Raising a lower bound with T1 and T2 operators, a few at a time: 3 electrons in 4 orbitals of MnO₂

MnO₂, bent to 120°. Bond lengths in Å: Mn–O2, Mn–O3 1.61. We keep 3 electrons in 4 localized ROHF/def2-SVP orbitals of the doublet, and freeze the other 38. Filled in the mean field: 1 = π(Mn–O2). Half filled: 2 = d(Mn). Empty: 3 = σ*(O2–Mn–O3), 4 = s(Mn).

Let a_p and b_p remove an up and a down electron from orbital p, and E_pq = a_p†a_q + b_p†b_q. Then H = Σ h_pq E_pq + ½ Σ (pq|rs) (E_pq E_rs − δ_qr E_ps) is defined by these rounded integrals, with h_pq = h_qp and (pq|rs) = (qp|rs) = (rs|pq). Any others are set to zero. That can drop small repulsion integrals, apart from their mean field, which we add to h. With that and the rounding, this H is only a model of the active space. Energies are in millihartree.
h11 = −1467, h22 = −1397, h33 = −1237, h44 = −901, h12 = −13, h13 = −22, h14 = 14, h23 = −45, h24 = 50, h34 = 55
(11|11) = 589, (11|22) = 386, (11|33) = 430, (11|44) = 305, (22|22) = 782, (22|33) = 553, (22|44) = 409, (33|33) = 541, (33|44) = 361, (44|44) = 315
(12|12) = 6, (13|13) = 84, (14|14) = 19, (23|23) = 23, (24|24) = 24, (34|34) = 21
(11|12) = 9, (11|13) = −81, (11|14) = 28, (11|23) = 22, (11|24) = −25, (11|34) = −42, (22|12) = 5, (22|13) = 107, (22|14) = −44, (22|24) = −81, (33|13) = 46, (33|14) = −16, (33|24) = −51, (44|12) = 3, (44|13) = 36, (44|14) = −16, (44|24) = −26
(12|23) = 9, (12|24) = −4, (12|34) = −3, (13|14) = −30, (13|23) = −10, (13|24) = −14, (13|34) = 20, (14|24) = 7, (14|34) = −4, (23|34) = −11

E₀ is the lowest energy of this finite-basis H for 3 electrons with total spin 1/2. ⟨H⟩ is linear in the moments γ_pq = ⟨E_pq⟩ and Γ(pq|rs) = ⟨E_pq E_rs⟩ − δ_qr γ_ps, the spin-free one- and two-electron reduced density matrices (RDMs). As H is real, we can take the state to be real, with γ_pq = γ_qp and Γ(pq|rs) = Γ(rs|pq) = Γ(qp|sr). Minimizing ⟨H⟩ over all values of the moments that meet a chosen set of necessary conditions is a semidefinite program, and gives a lower bound (the variational 2-RDM method, or bootstrap).

Our operators are the excitations E_pq, the triplet excitations M_pq = √6 b_p†a_q, the singlet pairs S_pq = b_q a_p + b_p a_q, the triplet pairs T_pq = √6 a_q a_p, the hole pairs S† and T†, and c_p = √2 a_p and c†. The square roots only clear fractions. Averaging a state over all directions of its spin leaves γ and Γ unchanged, so we always do so, for trial states too. Then γ and Γ determine the averages of our operators' products, through ⟨a_p†a_q⟩ = γ_pq/2, ⟨a_p†b_r†b_s a_q⟩ = [2Γ(pq|rs) + Γ(ps|rq)]/6 and ⟨a_p†a_r†a_s a_q⟩ = [Γ(pq|rs) − Γ(ps|rq)]/6, and the same with a and b exchanged.

The N-representability conditions that we impose are:
- Sum rules, two for the number of electrons and one for the total spin: Σ γ_pp = 3, Σ_r Γ(pq|rr) = 2γ_pq and Σ Γ(pq|qp) = 0.
- The square O†O has ⟨O†O⟩ ≥ 0 for every real combination O of the operators in a chosen basis, so that their moment matrix ⟨A†B⟩ is positive semidefinite. It has a block for each type of operator, and the constant 1 counts as type E. Complete blocks give the P (S, T), Q (S†, T†) and G (E, M) conditions.

For a cubic operator O, the three-body terms cancel in the anticommutator {O†, O} = O†O + OO†, which we take as its square. So ⟨{O†, O}⟩ ≥ 0 is one more condition on the same moments (Erdahl). Cubic operators in the basis get blocks of their own, with entries ⟨{A†, B}⟩. The blocks Ec and Ma hold the products E_pq c_r (spin 1/2) and M_pq a_r (spin 3/2), and if complete they give the T2 condition. Sc and Ta hold S_pq c_r (spin 1/2) and T_pq a_r (spin 3/2), and give T1. Not all are independent, as S_pq c_r + S_qr c_p + S_rp c_q = 0. As in the T2′ condition, block Ec can also take linear operators L′ and L″, through ⟨(O + L′)†(O + L′) + (O + L″)(O + L″)†⟩ ≥ 0. We still write this as ⟨{O†, O}⟩, counting L′ and L″ among O's terms and marking them, as in c1′ and c1″.

This H is small enough to diagonalize, so we do that first. To make a trial state, we take the main kets of the exact lowest state, and optimize and round their amplitudes. This trial state, which we don't normalize, gives an upper bound. In its kets, pq creates the singlet pair a_p†b_q† + a_q†b_p†, pp creates a_p†b_p†, and a lone p creates a_p†.
ψ = 500|11 2⟩ − 71|33 2⟩ + 47|13 2⟩ + 31|23 1⟩ + 27|34 2⟩ − 13|33 1⟩ + 12|12 4⟩ + 12|13 4⟩ − 12|44 2⟩ + 9|11 3⟩ + 8|11 4⟩ − 7|33 4⟩ + 5|44 1⟩ + 2|22 1⟩
Its energy is U ≈ −2993.703, and its correlation energy, counted from its first ket, is 17.7. The orbitals hold 1.93, 1.00, 0.06 and 0.01 electrons. By the gap we mean U minus the lower bound, and by a gain or loss a rise or fall of the lower bound. We also use E₀ to judge our progress and decide when to stop.

We start with every linear and quadratic operator in the basis. The bound is then −2994.545.

At each step we look for single operators or small groups that would rule out the current minimizer, and shortlist them, mainly by cheap estimates that use ψ. We try each candidate by solving again, and keep the one that raises the bound most per operator. Those that we show or work through are picked afterwards: the winner, and a sample that favours large gains and violations. Choices are made before rounding, and ties or very near ties are broken arbitrarily. Gains, losses and computed bounds follow from the rounded gaps, so a very small gain or loss shows as zero. Moments, matrix entries, weights and other diagnostics are each rounded from unrounded values, so they can disagree in the last digits, or show as zero when small. Numbers are computed in floating point unless they are called proved. Proved bounds are rounded outwards, and the windows between them come from the printed numbers, as do percentages. By the minimizer we mean the optimal moments, taken near their analytic centre if they aren't unique.

The dual solution is a certificate: it writes ⟨H⟩ as the bound plus nonnegative terms, such as weighted squares. A term's slack is its value in ψ, so the slacks add up to the gap and show where the bound, or ψ, falls short. In a tight certificate, an operator's square can therefore have a large weight only if the operator nearly annihilates ψ. A certificate's split into squares isn't unique, so squares that we quote in different places can come from different splits. If a square averages to −v at the minimizer, forcing it up to zero should raise the bound by about kv²/2, where k is its stiffness. A new operator often gains more than that, since it allows other squares too. One extra solve gives the stiffness of every square: 1/k = gᵀ(∇²Φ)⁻¹g, where g is the gradient of that average with respect to the independent moments, and Φ = −μ Σ log det is the interior-point solver's barrier, summed over the blocks and scalar inequalities, at the central path's point with μ = gap/200.

Step 1. The gap is 0.842. We try 22 candidates, and show 6.
Slack in each block or other part of the certificate, leaving out any that rounds to zero: E 0.15, M 0.33, S 0.33, S† 0.02, T 0.01.
Terms with most slack, taking at most one from each block: the square of S14 − 0.78 S34 + 0.73 S23 − 0.42 S33 + … with weight 39 has 0.31; the square of M13 − 0.77 M33 + 0.67 M24 − 0.59 M44 + … with weight 22 has 0.22.
add | lowest eigenvector of the enlarged matrix | eigenvalue −v | eigenvector's square in ψ | k | kv²/2 | gain
E21c1, E21c3, E23c1, E23c3, E24c1 | 0.9 E23c1 − 0.4 E24c1 − 0.3 E21c3 + 0.1 E21c1 + … | −0.033 | 0.0045 | 710 | 0.39 | 0.367
E23c1 | E23c1 | −0.013 | 0.013 | 410 | 0.035 | 0.031
E23c1, E24c1 | 0.9 E23c1 − 0.3 E24c1 | −0.023 | 0.0051 | 330 | 0.087 | 0.079
M11a2 | M11a2 | −0.0028 | 0.011 | 240 | 0.001 | 0.001
M22a3, M22a4, M31a3, M31a4, M41a3 | 0.8 M31a3 − 0.4 M31a4 − 0.4 M41a3 − 0.09 M22a3 + … | −0.015 | 0.011 | 950 | 0.11 | 0.098
S11c3, S11c4 | 0.9 S11c3 − 0.4 S11c4 | −0.012 | 0.0006 | 2100 | 0.15 | 0.115
We keep E21c1, E21c3, E23c1, E23c3 and E24c1. To see why E21c3 and E21c1 go together, note that E21c3|13 2⟩ = E21c1|11 2⟩ and E21c3|23 1⟩ = E21c1|11 2⟩. In ψ, |13 2⟩, |23 1⟩ and |11 2⟩ have amplitudes 47, 31 and 500, so they cancel in E21c3 − 0.16 E21c1. Its square averages to 0.030 in ψ, against 0.061 for E21c3 alone. The new certificate has E21c1 in the square of E23c1 − 0.75 E21c3 − 0.56 E24c1 + 0.17 E21c1 + …, with weight 11, and its cross terms with E21c1 supply 6.3 of the coefficient 18 of Γ(12|23) in ⟨H⟩.

Step 2. The gap is 0.475. We try 49 candidates, and show 7.
Slack by part: E 0.184, M 0.103, S 0.055, S† 0.029, T 0.013, Ec 0.091.
For A = S11c3 and B = S11c4,
⟨{A†, A}⟩ = 8 − 8γ11 − 4γ33 + 4Γ(11|11) + 4Γ(11|33) = 0.023
⟨{A†, B}⟩ = −4γ34 + 4Γ(11|34) = 0.075, ⟨{B†, B}⟩ = 8 − 8γ11 − 4γ44 + 4Γ(11|11) + 4Γ(11|44) = 0.176
So O = A − 0.4B has ⟨{O†, O}⟩ = −0.0088, against 0.00074 in ψ.
Adding S11c3 and S11c4 would give the enlarged matrix the lowest eigenvalue −0.0074, whose eigenvector's square has stiffness 2300, which suggests a gain of 0.063. They gain 0.058, though neither helps alone.
Other candidates:
add | eigenvector | −v | in ψ | k | kv²/2 | gain
E12c2 | E12c2 | −0.00046 | 0.0030 | 7600 | 0.001 | 0.001
E21c4 | 0.8 E21c3 − 0.4 E23c1 − 0.3 E21c4 + 0.2 E24c1 + … | −0.0031 | 0.0051 | 3800 | 0.018 | 0.029
E24c3 | 0.8 E21c3 − 0.5 E23c1 + 0.3 E24c1 − 0.06 E24c3 + … | −0.0054 | 0.0069 | 2000 | 0.029 | 0.054
E31c1 | 0.7 E23c1 − 0.6 E21c3 − 0.4 E24c1 − 0.02 E31c1 + … | −0.00076 | 0.0044 | 39000 | 0.011 | 0.013
E44c3 | 0.7 E23c1 − 0.6 E21c3 − 0.4 E24c1 + 0.2 E44c3 + … | −0.00073 | 0.0047 | 46000 | 0.012 | 0.013
S22c3, S23c1, S24c3 | 0.9 S22c3 + 0.5 S23c1 + 0.05 S24c3 | −0.012 | 0.0016 | 780 | 0.056 | 0.058
We keep E24c3, which takes two electrons from σ*(O2–Mn–O3) and s(Mn) and puts one into d(Mn).

Step 3. The gap is 0.421. We try 51 candidates, and show 8.
Terms with most slack: the square of E11 − 0.87 E13 + 0.69 E33 − 1.89 + … with weight 121 has 0.13; the square of E23c1 − 0.75 E21c3 − 0.52 E24c1 + 0.15 E21c1 + … with weight 12 has 0.08; the square of M13 − 0.36 M14 + 0.35 M34 − 0.34 M33 + … with weight 16 has 0.08.
For A = S11c3 and B = S11c4,
⟨{A†, A}⟩ = 8 − 8γ11 − 4γ33 + 4Γ(11|11) + 4Γ(11|33) = 0.0243
⟨{A†, B}⟩ = −4γ34 + 4Γ(11|34) = 0.074, ⟨{B†, B}⟩ = 8 − 8γ11 − 4γ44 + 4Γ(11|11) + 4Γ(11|44) = 0.177
So O = A − 0.4B has ⟨{O†, O}⟩ = −0.0066, against 0.00074 in ψ.
Adding S11c3 and S11c4 would give eigenvalue −0.0057 and stiffness 2400, so we expect 0.039. They gain 0.036, though neither helps alone.
Other candidates:
add | eigenvector | −v | in ψ | k | kv²/2 | gain
E21c2 | 0.7 E23c1 − 0.6 E21c3 − 0.4 E24c1 + 0.03 E21c2 + … | −0.0015 | 0.0040 | 15000 | 0.017 | 0.022
E21c4 | 0.8 E21c3 − 0.6 E23c1 + 0.3 E24c1 − 0.1 E21c4 + … | −0.00075 | 0.0040 | 14000 | 0.004 | 0.008
E41c4 | 0.7 E23c1 − 0.5 E21c3 − 0.4 E24c1 + 0.1 E41c4 + … | −0.00020 | 0.0039 | 110000 | 0.002 | 0.003
c1′ | 0.8 E23c1 − 0.5 E21c3 − 0.4 E24c1 − 0.023 c1′ + … | −0.0010 | 0.0038 | 23000 | 0.012 | 0.014
S11c3, S11c4, S12c3 | 0.9 S11c3 − 0.4 S11c4 + 0.2 S12c3 | −0.0082 | 0.0015 | 1500 | 0.050 | 0.054
S12c3, S22c3, S24c3 | S22c3 − 0.3 S12c3 + 0.05 S24c3 | −0.0087 | 0.0046 | 820 | 0.031 | 0.030
S22c3, S23c1, S24c3 | 0.9 S22c3 + 0.5 S23c1 + 0.04 S24c3 | −0.010 | 0.0016 | 730 | 0.037 | 0.041
We keep E21c2, which takes two electrons from π(Mn–O2) and d(Mn) and puts one into d(Mn). The new certificate has E21c2 in the square of E23c1 − 0.76 E21c3 − 0.51 E24c1 + 0.03 E21c2 + …, with weight 12.

Step 4. The gap is 0.399. We try 45 candidates, and show 7.
The minimizer has Γ(22|33) = 0.0563 (0.0573 in ψ) and γ12 = −0.0058 (−0.0037 in ψ; coefficient −26 in ⟨H⟩, counting every term with this moment). For A = S22c3, B = S23c1 and C = S24c3,
⟨{A†, A}⟩ = 8 − 8γ22 − 4γ33 + 4Γ(22|22) + 4Γ(22|33) = −0.003
⟨{A†, B}⟩ = 2γ12 − 2Γ(12|22) + 2Γ(13|32) = −0.008, ⟨{B†, B}⟩ = 4 − 2γ11 − 2γ22 − 2γ33 + Γ(11|22) + Γ(11|33) + 2Γ(22|33) + 2Γ(23|32) = 0.011
⟨{A†, C}⟩ = −4γ24 + 4Γ(22|24) + 2Γ(24|33) = −0.07, ⟨{B†, C}⟩ = γ14 − Γ(12|24) + Γ(13|34) − Γ(14|22) = −0.05, ⟨{C†, C}⟩ = 4 − 2γ22 − 2γ33 − 2γ44 + Γ(22|33) + 2Γ(22|44) + 2Γ(24|42) + Γ(33|44) = 1.93
So O = A + 0.5B + 0.05C has ⟨{O†, O}⟩ = −0.013, against 0.0023 in ψ.
Adding S22c3, S23c1 and S24c3 would give eigenvalue −0.010 and stiffness 760, so we expect 0.038. They gain 0.042, and separately they gain 0.006, 0.000 and 0.000.
Other candidates:
add | eigenvector | −v | in ψ | k | kv²/2 | gain
E21c4 | 0.7 E21c3 − 0.6 E23c1 + 0.3 E24c1 − 0.1 E21c4 + … | −0.00054 | 0.0034 | 19000 | 0.003 | 0.006
E23c4 | 0.8 E23c1 − 0.5 E21c3 − 0.4 E24c1 + 0.023 E23c4 + … | −0.00066 | 0.0028 | 91000 | 0.020 | 0.013
E31c1 | 0.7 E21c3 − 0.7 E23c1 + 0.3 E24c1 + 0.024 E31c1 + … | −0.0010 | 0.0034 | 27000 | 0.014 | 0.017
c3′ | 0.7 E23c1 − 0.6 E21c3 − 0.4 E24c1 + 0.1 c3′ + … | −0.00047 | 0.0032 | 53000 | 0.006 | 0.008
S11c3, S11c4 | 0.9 S11c3 − 0.4 S11c4 | −0.0058 | 0.00065 | 2400 | 0.040 | 0.041
S22c3 | S22c3 | −0.0034 | 0.0084 | 880 | 0.005 | 0.006
We keep S11c3 and S11c4. Since S11c4 takes an electron from the nearly empty s(Mn), and its adjoint puts an electron into the nearly full π(Mn–O2), both nearly annihilate ψ, and its square averages to only 0.18 there. The new certificate has S11c4 in the square of S11c3 − 0.41 S11c4, with weight 11, and its cross terms with S11c4 supply 37 of the coefficient 110 of γ34 in ⟨H⟩.

Step 5. The gap is 0.358. We try 50 candidates, and show 10.
For A = S11c3, B = S11c4 and C = S13c2,
⟨{A†, A}⟩ = 8 − 8γ11 − 4γ33 + 4Γ(11|11) + 4Γ(11|33) = 0.0299
⟨{A†, B}⟩ = −4γ34 + 4Γ(11|34) = 0.0731, ⟨{B†, B}⟩ = 8 − 8γ11 − 4γ44 + 4Γ(11|11) + 4Γ(11|44) = 0.179
⟨{A†, C}⟩ = 2γ12 − 2Γ(11|12) + 2Γ(13|32) = 0.0030, ⟨{B†, C}⟩ = 2Γ(13|42) = −0.012, ⟨{C†, C}⟩ = 4 − 2γ11 − 2γ22 − 2γ33 + Γ(11|22) + 2Γ(11|33) + 2Γ(13|31) + Γ(22|33) = 0.046
So O = A − 0.4B − 0.2C has ⟨{O†, O}⟩ = −0.0012, against 0.0012 in ψ.
Adding S13c2 would give eigenvalue −0.0012 and stiffness 7800, so we expect 0.006. It gains 0.009.
Other candidates:
add | eigenvector | −v | in ψ | k | kv²/2 | gain
E23c4 | 0.8 E23c1 − 0.5 E21c3 − 0.4 E24c1 + 0.024 E23c4 + … | −0.00076 | 0.0028 | 77000 | 0.022 | 0.014
E31c3 | 0.7 E23c1 − 0.5 E21c3 − 0.4 E24c1 − 0.09 E31c3 + … | −0.00077 | 0.0033 | 23000 | 0.007 | 0.011
E31c3, E31c4, E44c1 | 0.8 E23c1 − 0.5 E21c3 − 0.4 E24c1 − 0.2 E44c1 + … | −0.0017 | 0.0031 | 12000 | 0.017 | 0.025
E33c3, E34c1, E44c1 | 0.8 E23c1 − 0.4 E44c1 − 0.4 E21c3 − 0.3 E24c1 + … | −0.0019 | 0.0023 | 11000 | 0.020 | 0.025
E34c1, E44c1 | 0.8 E23c1 − 0.4 E44c1 − 0.3 E21c3 − 0.3 E24c1 + … | −0.0017 | 0.0023 | 11000 | 0.016 | 0.020
E43c3 | 0.8 E23c1 − 0.5 E21c3 − 0.4 E24c1 − 0.06 E43c3 + … | −0.00013 | 0.0034 | 140000 | 0.001 | 0.003
E44c1 | 0.8 E23c1 − 0.5 E21c3 − 0.4 E24c1 − 0.1 E44c1 + … | −0.00027 | 0.0034 | 63000 | 0.002 | 0.004
S33c4 | 0.8 S11c3 − 0.6 S11c4 − 0.04 S33c4 | −0.0019 | 0.0014 | 7900 | 0.014 | 0.021
S33c4, S44c3 | 0.9 S11c4 − 0.5 S11c3 + 0.1 S33c4 + 0.03 S44c3 | −0.0036 | 0.00061 | 2600 | 0.017 | 0.026
We keep S33c4, which takes three electrons from σ*(O2–Mn–O3) and s(Mn). The new certificate has S33c4 in the square of S11c3 − 0.6 S11c4 − 0.03 S33c4, with weight 12.

Step 6. The gap is 0.337. We try 51 candidates, and show 5.
Gains from some candidates: E31c1 → 0.012; E33c3 → 0.004; S11c2 → 0.009; S12c3 → 0.008; S44c3 → 0.005.
A larger group can help where its members can't. So when progress is slow, we may also add many of a block's operators at once, and repeatedly drop those that the certificate needs least. Of the groups along the way that are small enough for one step (never over 14) and keep over 15% of the gain that the pruning starts with, we take the one that gains most per operator. Blocks that are hardly violated or lack fewer than four operators are left out. A dash means that the operators added gain too little to be worth pruning, or that pruning left no such group. In block Ec the pruning starts from only 64 of the missing operators.
block | lowest eigenvalue if complete | missing operators | gain from all | group left by pruning | its gain | per operator
Ec | −0.011 | 65 | 0.315 | E21c4, E23c4, c4′ | 0.047 | 0.016
Ma | −0.0066 | 24 | 0.136 | M11a2, M11a3, M11a4, M12a3, M13a4, M22a3, M22a4, M31a2, M31a4, M32a3, M33a4, M41a3, M41a4, M42a4 | 0.060 | 0.0043
Sc | −0.011 | 21 | 0.265 | S13c4, S44c1, S44c3 | 0.080 | 0.027
We keep S13c4, S44c1 and S44c3.

Step 7. The gap is 0.257. We try 50 candidates, and show 8.
Slack by part: E 0.074, M 0.031, S 0.024, S† 0.012, T 0.013, Ec 0.085, Sc 0.018.
Terms with most slack: the square of E23c1 − 0.78 E21c3 − 0.51 E24c1 + 0.15 E21c1 + … with weight 13 has 0.08; the square of E13 − 0.77 E11 − 0.46 E33 + 1.41 + … with weight 109 has 0.06; the square of M13 − 0.82 M14 + 0.48 M34 − 0.25 M44 + … with weight 10 has 0.031.
The minimizer has Γ(11|12) = −0.017 (−0.006 in ψ; coefficient 18 in ⟨H⟩). For A = S11c3, B = S23c1, C = S33c4 and D = S44c3,
⟨{A†, A}⟩ = 8 − 8γ11 − 4γ33 + 4Γ(11|11) + 4Γ(11|33) = 0.0298
⟨{A†, B}⟩ = 2γ12 − 2Γ(11|12) − 2Γ(12|33) − 2Γ(13|32) = 0.0086, ⟨{B†, B}⟩ = 4 − 2γ11 − 2γ22 − 2γ33 + Γ(11|22) + Γ(11|33) + 2Γ(22|33) + 2Γ(23|32) = 0.0101
⟨{A†, C}⟩ = −4Γ(13|14) = −0.410, ⟨{B†, C}⟩ = 2Γ(14|23) = −0.057, ⟨{C†, C}⟩ = 8 − 8γ33 − 4γ44 + 4Γ(33|33) + 4Γ(33|44) = 7.66
⟨{A†, D}⟩ = 4Γ(14|14) = −0.224, ⟨{B†, D}⟩ = −2Γ(14|24) = 0.020, ⟨{C†, D}⟩ = 4γ34 − 4Γ(33|34) − 4Γ(34|44) = −0.01, ⟨{D†, D}⟩ = 8 − 4γ33 − 8γ44 + 4Γ(33|44) + 4Γ(44|44) = 7.71
So O = A − 0.5B + 0.05C + 0.03D has ⟨{O†, O}⟩ = −0.0024, against 0.0030 in ψ.
Adding S23c1 would give eigenvalue −0.0028 and stiffness 1900, so we expect 0.007. It gains 0.024.
Other candidates:
add | eigenvector | −v | in ψ | k | kv²/2 | gain
E11c3 | 0.7 E23c1 − 0.6 E21c3 − 0.4 E24c1 − 0.007 E11c3 + … | −0.00036 | 0.0035 | 83000 | 0.005 | 0.007
E31c1 | 0.7 E21c3 − 0.6 E23c1 + 0.3 E24c1 + 0.03 E31c1 + … | −0.0012 | 0.0034 | 31000 | 0.022 | 0.023
E31c3 | 0.7 E23c1 − 0.6 E21c3 − 0.4 E24c1 − 0.1 E31c3 + … | −0.0017 | 0.0038 | 12000 | 0.017 | 0.027
c1″ | 0.7 E23c1 − 0.6 E21c3 − 0.4 E24c1 + 0.06 c1″ + … | −0.00023 | 0.0035 | 150000 | 0.004 | 0.004
S12c3 | S11c3 + 0.3 S12c3 − 0.08 S13c4 + 0.05 S33c4 + … | −0.0046 | 0.0033 | 1500 | 0.016 | 0.026
S12c3, S24c3, S33c2 | 0.9 S11c3 + 0.5 S12c3 + 0.07 S11c4 + 0.06 S33c4 + … | −0.0080 | 0.0029 | 710 | 0.023 | 0.030
S12c3, S33c2 | 0.9 S11c3 + 0.4 S12c3 + 0.08 S11c4 + 0.06 S33c4 + … | −0.0069 | 0.0031 | 780 | 0.019 | 0.028
We keep E31c3, which takes two electrons from π(Mn–O2) and σ*(O2–Mn–O3) and puts one into σ*(O2–Mn–O3).

Step 8. The gap is 0.230. We try 52 candidates, and show 6.
The minimizer has Γ(11|12) = −0.010 (−0.006 in ψ; coefficient 18 in ⟨H⟩) and γ33 = 0.0611 (0.0604 in ψ). For A = S11c3, B = S12c3, C = S33c4 and D = S44c3,
⟨{A†, A}⟩ = 8 − 8γ11 − 4γ33 + 4Γ(11|11) + 4Γ(11|33) = 0.0297
⟨{A†, B}⟩ = −4γ12 + 4Γ(11|12) + 2Γ(12|33) = −0.0102, ⟨{B†, B}⟩ = 4 − 2γ11 − 2γ22 − 2γ33 + 2Γ(11|22) + Γ(11|33) + 2Γ(12|21) + Γ(22|33) = 0.059
⟨{A†, C}⟩ = −4Γ(13|14) = −0.409, ⟨{B†, C}⟩ = −2Γ(13|24) − 2Γ(14|23) = −0.036, ⟨{C†, C}⟩ = 8 − 8γ33 − 4γ44 + 4Γ(33|33) + 4Γ(33|44) = 7.66
⟨{A†, D}⟩ = 4Γ(14|14) = −0.224, ⟨{B†, D}⟩ = 4Γ(14|24) = −0.042, ⟨{C†, D}⟩ = 4γ34 − 4Γ(33|34) − 4Γ(34|44) = −0.01, ⟨{D†, D}⟩ = 8 − 4γ33 − 8γ44 + 4Γ(33|44) + 4Γ(44|44) = 7.71
So O = A + 0.2B + 0.05C + 0.03D has ⟨{O†, O}⟩ = −0.0015, against 0.0019 in ψ.
Adding S12c3 would give eigenvalue −0.0018 and stiffness 2800, so we expect 0.005. It gains 0.013.
Other candidates:
add | eigenvector | −v | in ψ | k | kv²/2 | gain
E23c4 | 0.7 E23c1 − 0.5 E21c3 − 0.4 E24c1 + 0.02 E23c4 + … | −0.00051 | 0.0025 | 170000 | 0.022 | 0.012
E31c1 | 0.7 E21c3 − 0.7 E23c1 + 0.3 E24c1 + 0.02 E31c1 + … | −0.00058 | 0.0031 | 48000 | 0.008 | 0.011
E34c3 | 0.7 E23c1 − 0.6 E21c3 − 0.4 E24c1 − 0.06 E34c3 + … | −0.00030 | 0.0033 | 71000 | 0.003 | 0.005
c3′ | 0.7 E23c1 − 0.6 E21c3 − 0.3 E24c1 + 0.09 c3′ + … | −0.00039 | 0.0030 | 59000 | 0.004 | 0.007
c4′ | 0.6 E23c1 − 0.6 E21c3 − 0.4 c4′ − 0.3 E24c1 + … | −0.0018 | 0.0030 | 4500 | 0.007 | 0.009
We keep S12c3, which takes three electrons from π(Mn–O2), d(Mn) and σ*(O2–Mn–O3). Since S12c3 takes an electron from the nearly empty σ*(O2–Mn–O3), and its adjoint puts an electron into the nearly full π(Mn–O2), both nearly annihilate ψ, and its square averages to only 0.059 there. The new certificate has S12c3 in the square of S11c3 − 0.68 S13c4 + 0.62 S11c4 + 0.12 S12c3 + …, with weight 10, and its cross terms with S12c3 supply 9.4 of the coefficient 18 of Γ(11|12) in ⟨H⟩.

Step 9. The gap is 0.217. We try 51 candidates, and show 7.
add | eigenvector | −v | in ψ | k | kv²/2 | gain
E21c4, E41c3, c4′ | 0.7 E21c3 − 0.5 E23c1 + 0.4 c4′ + 0.2 E24c1 + … | −0.0032 | 0.0025 | 1800 | 0.009 | 0.018
E21c4, E41c3, c1″ | 0.7 E21c3 − 0.6 E23c1 + 0.3 E24c1 + 0.2 E41c3 + … | −0.0014 | 0.0026 | 6700 | 0.007 | 0.018
E23c4 | 0.7 E23c1 − 0.5 E21c3 − 0.4 E24c1 + 0.021 E23c4 + … | −0.00055 | 0.0024 | 170000 | 0.026 | 0.013
E31c1 | 0.7 E23c1 − 0.6 E21c3 − 0.3 E24c1 − 0.019 E31c1 + … | −0.00057 | 0.0030 | 53000 | 0.009 | 0.011
E44c3 | 0.7 E23c1 − 0.6 E21c3 − 0.4 E24c1 + 0.06 E44c3 + … | −0.000093 | 0.0031 | 220000 | 0.001 | 0.002
c4′ | 0.6 E23c1 − 0.6 E21c3 − 0.4 c4′ − 0.3 E24c1 + … | −0.0017 | 0.0030 | 2800 | 0.004 | 0.006
S34c1 | 0.8 S11c3 − 0.4 S11c4 − 0.3 S34c1 − 0.2 S13c4 + … | −0.00053 | 0.0011 | 13000 | 0.002 | 0.003
We keep E23c4, which takes two electrons from σ*(O2–Mn–O3) and s(Mn) and puts one into d(Mn).

Step 10. The gap is 0.204. We try 52 candidates, and show 9.
The minimizer has γ33 = 0.0609 (0.0604 in ψ) and Γ(11|34) = −0.0021 (−0.0027 in ψ; coefficient −84 in ⟨H⟩). For A = S11c3, B = S11c4, C = S11c2 and D = S44c3,
⟨{A†, A}⟩ = 8 − 8γ11 − 4γ33 + 4Γ(11|11) + 4Γ(11|33) = 0.030044
⟨{A†, B}⟩ = −4γ34 + 4Γ(11|34) = 0.071931, ⟨{B†, B}⟩ = 8 − 8γ11 − 4γ44 + 4Γ(11|11) + 4Γ(11|44) = 0.18102
⟨{A†, C}⟩ = −4γ23 + 4Γ(11|23) = 0.0826, ⟨{B†, C}⟩ = −4γ24 + 4Γ(11|24) = 0.0529, ⟨{C†, C}⟩ = 8 − 8γ11 − 4γ22 + 4Γ(11|11) + 4Γ(11|22) = 3.94
⟨{A†, D}⟩ = 4Γ(14|14) = −0.2219, ⟨{B†, D}⟩ = −4Γ(13|14) = −0.4079, ⟨{C†, D}⟩ = 0, ⟨{D†, D}⟩ = 8 − 4γ33 − 8γ44 + 4Γ(33|44) + 4Γ(44|44) = 7.71
So O = A − 0.37B − 0.016C + 0.01D has ⟨{O†, O}⟩ = −0.000060, against 0.00049 in ψ.
Adding S11c2 would give eigenvalue −0.00014 and stiffness 46000, so we expect less than 0.001. It gains 0.002.
Other candidates:
add | eigenvector | −v | in ψ | k | kv²/2 | gain
E21c4 | 0.8 E21c3 − 0.5 E23c1 − 0.3 E21c4 + 0.2 E24c1 + … | −0.0029 | 0.00093 | 11000 | 0.046 | 0.048
E21c4, E41c3, c4′ | 0.7 E21c3 − 0.5 E23c1 + 0.3 c4′ − 0.3 E21c4 + … | −0.0048 | 0.00077 | 2400 | 0.028 | 0.055
E21c4, c4′ | 0.7 E21c3 − 0.5 E23c1 + 0.3 c4′ − 0.3 E21c4 + … | −0.0044 | 0.00091 | 3200 | 0.031 | 0.053
E33c3 | 0.7 E23c1 − 0.6 E21c3 − 0.4 E24c1 + 0.08 E33c3 + … | −0.00026 | 0.0026 | 96000 | 0.003 | 0.005
E41c3 | 0.7 E23c1 − 0.5 E21c3 − 0.4 E24c1 − 0.2 E41c3 + … | −0.00059 | 0.0023 | 8700 | 0.002 | 0.005
E44c3 | 0.7 E23c1 − 0.6 E21c3 − 0.4 E24c1 + 0.07 E44c3 + … | −0.00012 | 0.0026 | 200000 | 0.001 | 0.002
S24c3, S33c2 | 0.9 S11c3 + 0.3 S12c3 − 0.1 S13c4 + 0.1 S11c4 + … | −0.0013 | 0.0013 | 3200 | 0.003 | 0.007
S34c1 | 0.9 S11c3 − 0.4 S11c4 − 0.3 S34c1 − 0.2 S13c4 + … | −0.00048 | 0.0011 | 14000 | 0.002 | 0.003
We keep E21c4, which takes two electrons from π(Mn–O2) and s(Mn) and puts one into d(Mn). The new certificate has E21c4 in the square of E23c1 − 0.72 E21c3 − 0.4 E24c1 + 0.27 E21c4 + …, with weight 15, and its cross terms with E21c4 supply 3.4 of the coefficient 6 of Γ(12|21) in ⟨H⟩.

Step 11. The gap is 0.156. We try 50 candidates, and show 8.
Terms with most slack: the square of E13 − 0.78 E11 − 0.46 E33 + 1.43 + … with weight 108 has 0.061; the square of E23c1 − 0.72 E21c3 − 0.4 E24c1 + 0.27 E21c4 + … with weight 15 has 0.031; the square of S11c4 + 0.85 S11c3 − 0.8 S13c4 − 0.18 S44c1 + … with weight 12 has 0.014.
The minimizer has Γ(11|13) = 0.1245 (0.1219 in ψ; coefficient −162 in ⟨H⟩) and γ33 = 0.0611 (0.0604 in ψ). For A = S11c3, B = S14c3, C = S33c1 and D = S11c4,
⟨{A†, A}⟩ = 8 − 8γ11 − 4γ33 + 4Γ(11|11) + 4Γ(11|33) = 0.02930
⟨{A†, B}⟩ = −4γ14 + 4Γ(11|14) + 2Γ(14|33) = −0.01876, ⟨{B†, B}⟩ = 4 − 2γ11 − 2γ33 − 2γ44 + Γ(11|33) + 2Γ(11|44) + 2Γ(14|41) + Γ(33|44) = 0.0213
⟨{A†, C}⟩ = 4γ13 − 4Γ(11|13) − 4Γ(13|33) = −0.00806, ⟨{B†, C}⟩ = 2γ34 − 2Γ(11|34) − 2Γ(13|41) − 2Γ(33|34) = −0.00456, ⟨{C†, C}⟩ = 8 − 4γ11 − 8γ33 + 4Γ(11|33) + 4Γ(33|33) = 0.0153
⟨{A†, D}⟩ = −4γ34 + 4Γ(11|34) = 0.07084, ⟨{B†, D}⟩ = 2γ13 − 2Γ(11|13) + 2Γ(14|43) = −0.0421, ⟨{C†, D}⟩ = −4Γ(13|43) = −0.0156, ⟨{D†, D}⟩ = 8 − 8γ11 − 4γ44 + 4Γ(11|11) + 4Γ(11|44) = 0.1803
So O = A + 0.5B + 0.4C − 0.25D has ⟨{O†, O}⟩ = −0.00047, against 0.0012 in ψ.
Adding S14c3 and S33c1 would give eigenvalue −0.0012 and stiffness 23000, so we expect 0.017. They gain 0.024, and separately they gain 0.002 and 0.000.
Gains from other candidates: E22c1 → 0.003; E24c4 → 0.006; E33c3 → 0.006; E43c1 → 0.006; E44c1 → 0.002; c4′ → 0.005; S33c2 → 0.003.
We keep S14c3 and S33c1.

Step 12. The gap is 0.132. We try 52 candidates, and show 7.
Slack by part: E 0.058, M 0.009, S 0.011, S† 0.004, T 0.007, Ec 0.029, Sc 0.014.
add | eigenvector | −v | in ψ | k | kv²/2 | gain
E22c4, c4″ | 0.6 E23c1 − 0.6 E21c3 + 0.4 c4″ − 0.4 E22c4 + … | −0.0020 | 0.0011 | 960 | 0.002 | 0.003
E24c4 | 0.7 E23c1 − 0.6 E21c3 − 0.3 E24c1 − 0.015 E24c4 + … | −0.00022 | 0.00082 | 580000 | 0.014 | 0.005
E31c1 | 0.7 E23c1 − 0.6 E21c3 − 0.3 E24c1 − 0.018 E31c1 + … | −0.00044 | 0.00066 | 68000 | 0.007 | 0.008
E34c3 | 0.7 E23c1 − 0.6 E21c3 − 0.3 E24c1 − 0.04 E34c3 + … | −0.00012 | 0.0011 | 120000 | 0.001 | 0.001
c4′ | 0.6 E23c1 − 0.6 E21c3 − 0.3 c4′ − 0.2 E24c1 + … | −0.0013 | 0.0010 | 3300 | 0.003 | 0.005
S22c1, S33c2 | 0.9 S11c3 − 0.3 S22c1 + 0.3 S12c3 + 0.1 S33c1 + … | −0.0015 | 0.00087 | 3000 | 0.003 | 0.008
S33c2 | 0.9 S11c3 + 0.3 S33c1 + 0.2 S14c3 − 0.02 S33c2 + … | −0.00064 | 0.00070 | 11000 | 0.002 | 0.006
We keep E31c1, which takes two electrons from π(Mn–O2) and puts one into σ*(O2–Mn–O3).

Step 13. The gap is 0.124. We try 50 candidates, and show 8.
add | eigenvector | −v | in ψ | k | kv²/2 | gain
S33c2 | 0.9 S11c3 + 0.2 S33c1 + 0.2 S14c3 − 0.019 S33c2 + … | −0.00061 | 0.00071 | 11000 | 0.002 | 0.006
E24c4 | 0.7 E23c1 − 0.6 E21c3 − 0.3 E24c1 − 0.015 E24c4 + … | −0.00021 | 0.00059 | 640000 | 0.014 | 0.006
E34c3 | 0.7 E23c1 − 0.6 E21c3 − 0.3 E24c1 − 0.022 E34c3 + … | −0.000042 | 0.00088 | 280000 | <0.001 | 0.001
E41c3, c4′ | 0.7 E23c1 − 0.4 c4′ − 0.4 E21c3 − 0.3 E24c1 + … | −0.0013 | 0.00082 | 2200 | 0.002 | 0.005
c4′ | 0.7 E23c1 − 0.5 E21c3 − 0.4 c4′ − 0.3 E24c1 + … | −0.00075 | 0.0011 | 2900 | 0.001 | 0.002
S22c1, S33c2 | 0.9 S11c3 − 0.3 S22c1 + 0.3 S12c3 + 0.2 S14c3 + … | −0.0013 | 0.00075 | 3500 | 0.003 | 0.008
S23c4 | 0.8 S11c4 − 0.5 S13c4 + 0.2 S11c3 + 0.009 S23c4 + … | −0.00014 | 0.00030 | 160000 | 0.002 | 0.003
S34c2 | 0.6 S11c4 − 0.5 S13c4 − 0.5 S11c3 − 0.005 S34c2 + … | −0.000049 | 0.000076 | 1200000 | 0.001 | 0.002
We keep S33c2, which takes three electrons from d(Mn) and σ*(O2–Mn–O3).

In tables, O combines the new operators, and perhaps some already in the basis, so that its square has a negative average at the minimizer.

Steps 14 and 15, showing only what we keep:
step | gap | add | O | ⟨{O†, O}⟩ | in ψ | gain
14 | 0.118 | E24c4 | (no short one found with round coefficients and a sizeable violation) | – | – | 0.006
15 | 0.112 | E43c1 | (no short one found with round coefficients and a sizeable violation) | – | – | 0.003

Step 16. The gap is 0.109. We try 50 candidates, and show 6.
Gains from some candidates: E11c1 → 0.001; c4′ → 0.002; S22c3 → 0.002; S22c3 and S23c1 → 0.004; S22c3 and S24c1 → 0.002; S22c4 → 0.002.
We again try pruning whole blocks.
block | lowest eigenvalue if complete | missing operators | gain from all | group left by pruning | its gain | per operator
Ec | −0.0050 | 59 | 0.089 | E11c1, E13c1, E13c3, E13c4, E23c2, E32c1, E33c1, E41c2, E42c3, E43c2, c3′, c4′ | 0.014 | 0.0012
Ma | −0.0011 | 24 | 0.010 | M11a2, M11a3, M12a3, M12a4, M21a2, M22a3, M31a2, M32a3, M32a4, M41a2, M41a3, M42a3, M42a4 | 0.003 | 0.0002
Sc | −0.0034 | 14 | 0.037 | S11c2, S12c4, S22c1, S22c3, S22c4, S23c1, S24c1, S24c3, S34c2, S44c2 | 0.037 | 0.0037
We keep S11c2, S12c4, S22c1, S22c3, S22c4, S23c1, S24c1, S24c3, S34c2 and S44c2.

With 33 operators added, the bound is −2993.775 and the gap is 0.072. We stop here, because little is left to gain in this way.

To judge what completing one block would gain, we can add up kv²/2 over the negative eigenvectors that it would have at the last minimizer:
block | lowest eigenvalue | Σ kv²/2 | gain
Ec | −0.0011 | 0.11 | 0.054
Ma | −0.00026 | 0.002 | 0.003
Sc | 0 | 0 | 0.000
Ta | 0.0004 | 0 | 0.000
Completing every cubic block would leave a gap of 0.018.

Call an orbital full if it holds over 1.5 electrons in ψ, empty if under 0.5, and otherwise half-full. This is what the bound loses when a whole class of operators is taken out of the basis, leaving aside the constant and any linear operators:
block | takes electrons from | puts them into | operators | loss
Ec | full, full | half-full | 1 | 0.000
Ec | full, half-full | half-full | 1 | 0.000
Ec | empty, full | half-full | 4 | 0.000
Ec | empty, empty | half-full | 4 | 0.000
Ec | full, full | empty | 1 | 0.000
Ec | empty, full | empty | 2 | 0.000
Sc | full, full, half-full | – | 1 | 0.008
Sc | empty, full, full | – | 2 | 0.066
Sc | empty, full, half-full | – | 4 | 0.044
Sc | empty, empty, full | – | 4 | 0.099
Sc | full, half-full, half-full | – | 1 | 0.009
Sc | empty, half-full, half-full | – | 2 | 0.012
Sc | empty, empty, half-full | – | 4 | 0.022
Sc | empty, empty, empty | – | 2 | 0.073

The sum-of-squares certificate for the conditions that we chose, rounded to rational numbers and verified in exact arithmetic, proves E₀ ≥ −2993.776. These are some of its main squares:
weight | operator | slack
79 | E13 − 0.45 E14 − 0.33 E24 + 0.3 E34 + … | 0.033
49 | S11c4 − 0.53 S13c4 − 0.17 S22c3 − 0.12 S33c1 + … | 0.002
32 | S11c3 + 0.55 S14c3 + 0.55 S33c1 + 0.28 S13c4 + … | 0.006
31 | S23c1 + 0.42 S33c1 + 0.4 S22c1 + 0.4 S13c4 + … | 0.010
22 | S12c3 − 0.38 S12c4 + 0.26 S22c1 + 0.22 S33c1 + … | 0.005
8.3 | S22c3 + 0.59 S22c1 + 0.45 S24c1 − 0.28 S22c4 + … | 0.003

With the trial state, we have proved −2993.776 ≤ E₀ ≤ −2993.702, a window of 0.074, or 0.42% of ψ's correlation energy. Our earlier diagonalization gave E₀ ≈ −2993.720, so the lower bound is off by 0.056 and the upper by 0.018.